Bounds on the magnetization of the ionic Hubbard model on the staggered dimer ladder at n = 1

Spin-½ electrons move on an infinite one-dimensional lattice with sites A, B, C and D in each cell. Each cell's bonds, with the far end's cell offset in brackets, are of three types:
  α (strong legs): A–B, D–C(1), with t = 1
  β (weak legs): C–D, B–A(1), with t = 0.3
  γ (rungs): A–C, B–D, with t = 0.5
Each site has three bonds.

  H = −Σ_bonds t T_ij + Σ_sites [(U/2) q_i² + ε q_i],

with T_ij = Σ_σ (c†_iσ c_jσ + h.c.) and q_i = n_i − 1. Here U = 8; ε = −0.5 on A and D; ε = 0.5 on B and C. There is n = 1 electron per site. Let m be twice the total Sᶻ per site, and e(m) the lowest energy per site at that m. How large can m be in a ground state, with and without a field term −b m?

Bounds are rounded outwards (lower ones down, upper ones up), and the lines' intercepts down; a tiny safety margin can shift even round values. Percentages come from the printed numbers, and the percentage of saturation is rounded up.

Lower bounds come from Anderson's argument. In a symmetry-averaged state equivalent terms have equal means, so one cell of H − μ Σ q_i − 2bSᶻ has the same mean as any cluster operator h with the same total coefficient for each type of term. That mean is at least the lowest level of h over all particle numbers. The equivalent sites are A ~ D and B ~ C. The coefficients are optimized on the sites A0 B0 D0 A1, and then on A0 B0 C0 D0 A1 B1 C1, there with T_ij and S_i·S_j allowed on further pairs (S_i the spin at i), in 5 s a point. Sites are named by position, so B1 is site B of cell 1. Upper bounds are from matrix-product states of bond dimension up to 56. The gap between the two is given relative to the energy 0.2623 that the lowest trial state gains over uncorrelated sites, filled at random so as to minimize just the on-site terms. These have energy 0.

At m = 1/4, with sites numbered from 1 as listed, the coefficients on four sites, at μ = 0.46 and b = 0.19, round to
  h = −2 T_12 − 0.6 T_24 − T_23 + 6.76 q_1² + 1.25 q_3² − 0.01 q_4² + 8 q_2² − 1.49 q_1 − 0.44 q_3 + 0.01 q_4 + 0.08 q_2 − 0.74 Sᶻ_1 − 0.03 Sᶻ_3 + 0.01 Sᶻ_4 − 0.76 Sᶻ_2.
With 0, 1, 2, … electrons the lowest levels are about 17.84, 7.30, 0.44, −1.329, −1.331, −1.325, −0.43, 4.54, 14.16. The proved minimum gives e ≥ [−1.3315 + 0.19]/4 ≥ −0.2854.

At m = 5/6, the coefficients on four sites, at μ = 0.605 and b = 0.42, round to
  h = −2 T_12 − 0.6 T_24 − T_23 + 6.412 q_1² + 1.307 q_3² + 0.281 q_4² + 8 q_2² − 1.268 q_1 − 0.617 q_3 − 0.325 q_4 − 0.21 q_2 − 1.05 Sᶻ_1 − 0.436 Sᶻ_3 − 0.194 Sᶻ_4 − 1.68 Sᶻ_2.
The levels are about 18.42, 7.66, 0.97, −1.03, −1.681, −1.680, −0.90, 3.82, 13.58. The proved minimum gives e ≥ [−1.6809 + 0.42 × 10/3]/4 ≥ −0.0703.

The table's other lower bounds, including all those on 7 sites, come from separate certificates that are not shown. Unless stated otherwise, what follows uses the better lower bound in each row. Full polarization is m = 1. Each certificate holds at every m, as a line of slope b below e(m).
m | lower bound, 4 sites | lower bound, 7 sites | upper bound | gap | the better bound's line
0 | −0.3064 | −0.2664 | −0.2623 | 1.6% | −0.2664
1/4 | −0.2854 | −0.2185 | −0.2117 | 2.6% | −0.2733 + 0.219m
1/2 | −0.2103 | −0.1575 | −0.1517 | 2.2% | −0.294 + 0.273m
2/3 | −0.1403 | −0.1103 | −0.1054 | 1.9% | −0.305 + 0.292m
3/4 | −0.1052 | −0.0843 | −0.0804 | 1.5% | −0.3363 + 0.336m
5/6 | −0.0703 | −0.0563 | −0.0542 | 0.80% | −0.3363 + 0.336m
The fully polarized state is a single product state, with e(1) = 0 exactly.

Without a field, no line may lie above a trial energy at the ground state's m. Here the state with m = 0 reaches −0.2623, so m ≤ (−0.2623 + 0.2733)/0.219 ≤ 0.06. That is 6% of saturation at most. By convexity and spin reversal e(0) is the minimum, so full polarization costs at least 0.0000 + 0.2623 = 0.2623 and at most 0.0000 + 0.2664 = 0.2664 per site. To beat the state with m = 5/6, saturation needs b ≥ (0.0000 + 0.0542)/(1/6) ≥ 0.325.

In a field, m minimizes e − bm. A line a + sm and a trial value Φ of e − bm then require a + (s − b)m ≤ Φ.
  At b = 0.06 the state with m = 0 reaches −0.2623, so m ≤ (−0.2623 + 0.2733)/(0.219 − 0.06) ≤ 0.07.
  At b = 0.14 the state with m = 0 reaches −0.2623, so m ≤ (−0.2623 + 0.2733)/(0.219 − 0.14) ≤ 0.14.
  At b = 0.2 the state with m = 0 reaches −0.2623, so m ≤ (−0.2623 + 0.2940)/(0.273 − 0.2) ≤ 0.44.
  At b = 0.26 the state with m = 1/2 reaches −0.2817, so m ≥ (−0.2817 + 0.2733)/(0.219 − 0.26) ≥ 0.20 and m ≤ (−0.2817 + 0.3363)/(0.336 − 0.26) ≤ 0.72.

Convexity also brackets the field that holds a given m between chords:
  m = 1/4: b ≥ (−0.2185 + 0.2623)/0.25 ≥ 0.17 and b ≤ (−0.1517 + 0.2185)/0.25 ≤ 0.27
  m = 1/2: b ≥ (−0.1575 + 0.2117)/0.25 ≥ 0.21 and b ≤ (−0.0804 + 0.1575)/0.25 ≤ 0.31
  m = 2/3: b ≥ (−0.1103 + 0.1517)/(1/6) ≥ 0.24 and b ≤ (0.0000 + 0.1103)/(1/3) ≤ 0.34
  m = 3/4: b ≥ (−0.0843 + 0.1517)/0.25 ≥ 0.26 and b ≤ (0.0000 + 0.0843)/0.25 ≤ 0.34
  m = 5/6: b ≥ (−0.0563 + 0.1054)/(1/6) ≥ 0.29 and b ≤ (0.0000 + 0.0563)/(1/6) ≤ 0.34